The Neumann gap of a polyomino of 25 squares

· · · · · · · A ·
· · · · · · · B ·
· · C · · · D E F
G H I J K L M N O
P Q R S T U V · ·
· · · W X Y · · ·

With ∂ψ/∂n = 0 on the boundary of these 25 unit squares, the continuum −∇² has λ₁ = 0. Bound λ₂. Does the Payne–Weinberger bound for convex regions survive?

Bounds are rounded outwards (lower ones down, upper ones up). Widths and ratios come from the printed bounds.

Let m be the mean of ψ on a square. Over adjacent pairs, Σ(m − m′)² ≤ ∫|∇ψ|², and the variance within the squares is at most ∫|∇ψ|²/π². Adding the variances between and within them gives 1/λ₂ ≤ 1/a + 1/π², where a is the gap of the squares' graph Laplacian.

Dropping EN, FO, GP, HQ, IR, JS, LU, MV, WX and XY leaves a tree. Join every pair of squares by its path. By Cauchy–Schwarz, 25/a is at most the largest total length of the paths through one link.

link | smaller side | sizes | each side's summed distances to it | total length
KL | ABDEFLMNO | 9, 16 | 24, 41 | 9×16 + 16×24 + 9×41 = 897
KT | PQRSTUVWXY | 10, 15 | 18, 46 | 10×15 + 15×18 + 10×46 = 880
LM | ABDEFMNO | 8, 17 | 16, 57 | 8×17 + 17×16 + 8×57 = 864
DM | ABDEF | 5, 20 | 8, 77 | 5×20 + 20×8 + 5×77 = 645
ST | PQRSW | 5, 20 | 7, 67 | 5×20 + 20×7 + 5×67 = 575
JK | CGHIJ | 5, 20 | 8, 61 | 5×20 + 20×8 + 5×61 = 565
DE | ABEF | 4, 21 | 4, 97 | 4×21 + 21×4 + 4×97 = 556
IJ | CGHI | 4, 21 | 4, 81 | 4×21 + 21×4 + 4×81 = 492
RS | PQR | 3, 22 | 3, 88 | 3×22 + 22×3 + 3×88 = 396
TU | UVY | 3, 22 | 2, 74 | 3×22 + 22×2 + 3×74 = 332
BE | AB | 2, 23 | 1, 119 | 2×23 + 23×1 + 2×119 = 307
QR | PQ | 2, 23 | 1, 110 | 2×23 + 23×1 + 2×110 = 289
HI | GH | 2, 23 | 1, 103 | 2×23 + 23×1 + 2×103 = 275
MN | NO | 2, 23 | 1, 87 | 2×23 + 23×1 + 2×87 = 243
AB | A | 1, 24 | 0, 142 | 24 + 142 = 166
PQ | P | 1, 24 | 0, 133 | 24 + 133 = 157
GH | G | 1, 24 | 0, 126 | 24 + 126 = 150
EF | F | 1, 24 | 0, 121 | 24 + 121 = 145
NO | O | 1, 24 | 0, 110 | 24 + 110 = 134
CI | C | 1, 24 | 0, 105 | 24 + 105 = 129
UV | V | 1, 24 | 0, 97 | 24 + 97 = 121
UY | Y | 1, 24 | 0, 97 | 24 + 97 = 121
SW | W | 1, 24 | 0, 93 | 24 + 93 = 117
TX | X | 1, 24 | 0, 78 | 24 + 78 = 102

So a ≥ 25/897 and λ₂ ≥ 0.0277. The full Laplacian has the diagonal (1, 2, 1, 2, 4, 2, 2, 3, 4, 3, 3, 3, 4, 3, 2, 2, 3, 3, 4, 4, 4, 2, 2, 3, 2). With 0.085 taken off it, the pivots are 0.915, 0.822, 0.915, 1.92, 2.18, 1.46, 1.92, 2.39, 2.40, 2.50, 2.51, 2.52, 2.83, 1.70, 0.077, 1.26, 1.14, 0.876, 1.32, 1.72, 1.30, −9.74, 0.907, 0.488, 0.066. Only V's is negative, so a > 0.085 and λ₂ ≥ 0.0842. From above, try a bilinear ψ with these corner values:

  ·   ·   ·   ·   ·   ·   ·  24  24   ·
  ·   ·   ·   ·   ·   ·   ·  23  23   ·
  ·   · −15 −16   ·   ·  15  18  20  20
−20 −19 −16 −13  −6   0  10  15  18  20
−20 −19 −16 −12  −6   0   6  11  18  19
−20 −19 −16 −10  −6  −2   3   7   ·   ·
  ·   ·   ·  −7  −6  −2  −1   ·   ·   ·

Summed from A to Y, ∫|∇ψ|² = (6 + 106 + 28 + 196 + 76 + 16 + 6 + 54 + 76 + 256 + 216 + 424 + 246 + 190 + 16 + 6 + 54 + 160 + 160 + 160 + 220 + 196 + 60 + 96 + 94)/6 = 1559/3, ∫ψ² = (19884 + 15928 + 8110 + 7666 + 11380 + 13696 + 13692 + 11052 + 7348 + 3208 + 432 + 784 + 4092 + 8740 + 12664 + 13692 + 11052 + 6640 + 2680 + 520 + 220 + 1738 + 1920 + 624 + 52)/36 = 88907/18 and ∫ψ = 3/4. Without its mean, ψ gives λ₂ ≤ 0.106. On triangles of diameter h, Crouzeix–Raviart elements with Liu's correction, and conforming linear ones, give these lower and upper bounds:

h | edges | lower | upper | width/upper | time
1 | 166 | 0.089 | 0.106 | 16% | 20 ms
1/2 | 632 | 0.0941 | 0.1002 | 6.1% | 30 ms
1/4 | 2464 | 0.0958 | 0.0983 | 2.5% | 70 ms
1/8 | 9728 | 0.09657 | 0.09751 | 0.96% | 0.5 s (also bounding λ₃ to λ₆)

The farthest corners are 9 apart across and 3 in height. For a convex region, Payne and Weinberger would give λ₂ ≥ π²/90 ≥ 0.109. Here that is false: it is 1.12 times the upper bound 0.09751, and the bilinear trial state already refutes it.